Handy–Bessis bounds for a superconducting island with Josephson energy −12 cos φ − 10 cos 4φ

A superconducting island has H = 4n² + V in units of its charging energy e²/2C, with V = −12 cos φ − 10 cos 4φ. The phase φ has period 2π, and n = −i d/dφ counts Cooper pairs, with no cut-off. Bound the lowest level, E₀.

Bounds, including derived ones, are rounded outwards (lower ones down, upper ones up). Widths come from the printed numbers.

The lowest state has no node, so cₜ = ∫ψ cos tφ dφ are the moments of a positive measure. For a test function h, (H − E)h = R with
  R = −4h″ + (−12 cos φ − 10 cos 4φ − E)h.
At E = E₀, ∫Rψ dφ = 0. Taking h = cos tφ gives
  −5cₜ₊₄ − 6cₜ₊₁ + [4t² − E]cₜ − 6cₜ₋₁ − 5cₜ₋₄ = 0
With c₀ = 1, in terms of E, c₁, c₂ and c₃,
  c₄ = −0.1E − 1.2c₁
  c₅ = −1.2 + 0.8c₁ − 0.2Ec₁ − 1.2c₂ − c₃
  c₆ = −1.2c₁ + 2.2c₂ − 0.2Ec₂ − 1.2c₃
  c₇ = 0.12E + 0.44c₁ − 1.2c₂ + 7.2c₃ − 0.2Ec₃
  c₈ = 0.44 − 1.28E + 0.02E² − 16.32c₁ + 0.48Ec₁ + 1.44c₂

Their Toeplitz matrix must be positive. Where that fails, some h has R > 0, which the integral above forbids at E₀. At E = −12,
  h = 6.4 + 2 cos 2φ + cos 4φ
  h″ = −8 cos 2φ − 16 cos 4φ
  R = 71.8 − 88.8 cos φ + 46 cos 2φ − 18 cos 3φ + 12 cos 4φ − 6 cos 5φ − 10 cos 6φ − 5 cos 8φ
R is positive, with minimum 2.0 at φ = 0. As h > 0 too, the local energy E + R/h exceeds E, and E₀ > −12 (Barta).
At E = −10,
  h = 146 + 120 cos φ + 50 cos 2φ + 20 cos 3φ + 20 cos 4φ + 10 cos 5φ + cos 6φ
  h″ = −120 cos φ − 200 cos 2φ − 180 cos 3φ − 320 cos 4φ − 250 cos 5φ − 36 cos 6φ
  R = 640 − 522 cos φ + 205 cos 2φ − 100 cos 3φ − 160 cos 4φ + 374 cos 5φ − 156 cos 6φ − 106 cos 7φ − 100 cos 8φ − 50 cos 9φ − 5 cos 10φ
R is positive, with minimum 20 at φ = 0. Also h > 0, so E₀ > −10.
At E = −7.3,
  h = −32 − 50 cos φ − 20 cos 2φ − 10 cos 3φ − 6 cos 4φ − 3 cos 5φ − cos 6φ
  h″ = 50 cos φ + 80 cos 2φ + 90 cos 3φ + 96 cos 4φ + 75 cos 5φ + 36 cos 6φ
  R = 96.4 + 4 cos φ − cos 2φ − 27 cos 3φ − 29.8 cos 4φ − 29.9 cos 5φ − 33.3 cos 6φ + 56 cos 7φ + 30 cos 8φ + 15 cos 9φ + 5 cos 10φ
R is positive, with minimum 8.1 at φ ≈ ±0.310. Here h changes sign at φ ≈ ±2.34. Kept only where h < 0, so that hR < 0, the test function is a trial state of energy below E, so E₀ < −7.3.
The table has the best bounds found as more moments are used, each with an exactly checked h. Diagonalization guides the search for E. The interval's width is relative to the first excitation energy, E₁ − E₀ ≈ 10.2.

moments up to | largest parity block | E₀ | width | seconds
harmonic 4 | 3 | [−22.1, 18.9] | 4.0 | 0.04
harmonic 6 | 4 | [−18.1, 3.4] | 2.1 | 0.04
harmonic 8 | 5 | [−11.3, −1.8] | 0.93 | 0.04
harmonic 10 | 6 | [−9.5, −7.6] | 0.19 | 0.05
harmonic 12 | 7 | [−8.75, −8.44] | 0.030 | 0.06
harmonic 14 | 8 | [−8.617, −8.580] | 0.0036 | 0.08
harmonic 16 | 9 | [−8.6006, −8.5962] | 4.3×10⁻⁴ | 0.1
harmonic 20 | 11 | [−8.598424, −8.598392] | 3.1×10⁻⁶ | 0.1
harmonic 24 | 13 | [−8.5984079, −8.5984077] | 2.0×10⁻⁸ | 0.2

E₀ is concave in the coefficient of cos φ in V, with slope ⟨cos φ⟩. The same method gives E₀ ≥ −9.446285 at −13 and E₀ ≥ −7.759357 at −11. The chords to E₀ ≤ −8.5984077 at −12 put ⟨cos φ⟩ in [0.8390, 0.8479], and diagonalization gives 0.8437.

Let E* be the lowest level for V = −6 cos φ − 10 cos 4φ. With test functions h,
  R = −4h″ + (−6 cos φ − 10 cos 4φ − E)h
  −5cₜ₊₄ − 3cₜ₊₁ + [4t² − E]cₜ − 3cₜ₋₁ − 5cₜ₋₄ = 0
  c₄ = −0.1E − 0.6c₁
  c₅ = −0.6 + 0.8c₁ − 0.2Ec₁ − 0.6c₂ − c₃
  c₆ = −0.6c₁ + 2.2c₂ − 0.2Ec₂ − 0.6c₃
At E = −5,
  h = 768 + 630 cos φ + 170 cos 2φ + 100 cos 3φ + 110 cos 4φ + 40 cos 5φ + cos 6φ
  h″ = −630 cos φ − 680 cos 2φ − 900 cos 3φ − 1760 cos 4φ − 1000 cos 5φ − 36 cos 6φ
  R = 1400 − 148 cos φ + 525 cos 2φ + 110 cos 3φ − 510 cos 4φ + 717 cos 5φ − 821 cos 6φ − 503 cos 7φ − 550 cos 8φ − 200 cos 9φ − 5 cos 10φ
R is positive, with minimum 15 at φ = 0. Also h > 0, so E* > −5.
At E = −2.4,
  h = −860 − 930 cos φ − 200 cos 2φ − 150 cos 3φ − 140 cos 4φ − 50 cos 5φ − cos 6φ
  h″ = 930 cos φ + 800 cos 2φ + 1350 cos 3φ + 2240 cos 4φ + 1250 cos 5φ + 36 cos 6φ
  R = 1426 + 808 cos φ + 565 cos 2φ − 90 cos 3φ − 96 cos 4φ − 47 cos 5φ + 1003.6 cos 6φ + 753 cos 7φ + 700 cos 8φ + 250 cos 9φ + 5 cos 10φ
R is positive, with minimum 86 at φ ≈ ±0.439. Here h < 0, so the local energy E + R/h is below E, and E* < −2.4.
Moments up to harmonic 24 put E* in [−3.7762838, −3.7762835], and E* − E₀ in [4.8221239, 4.8221244].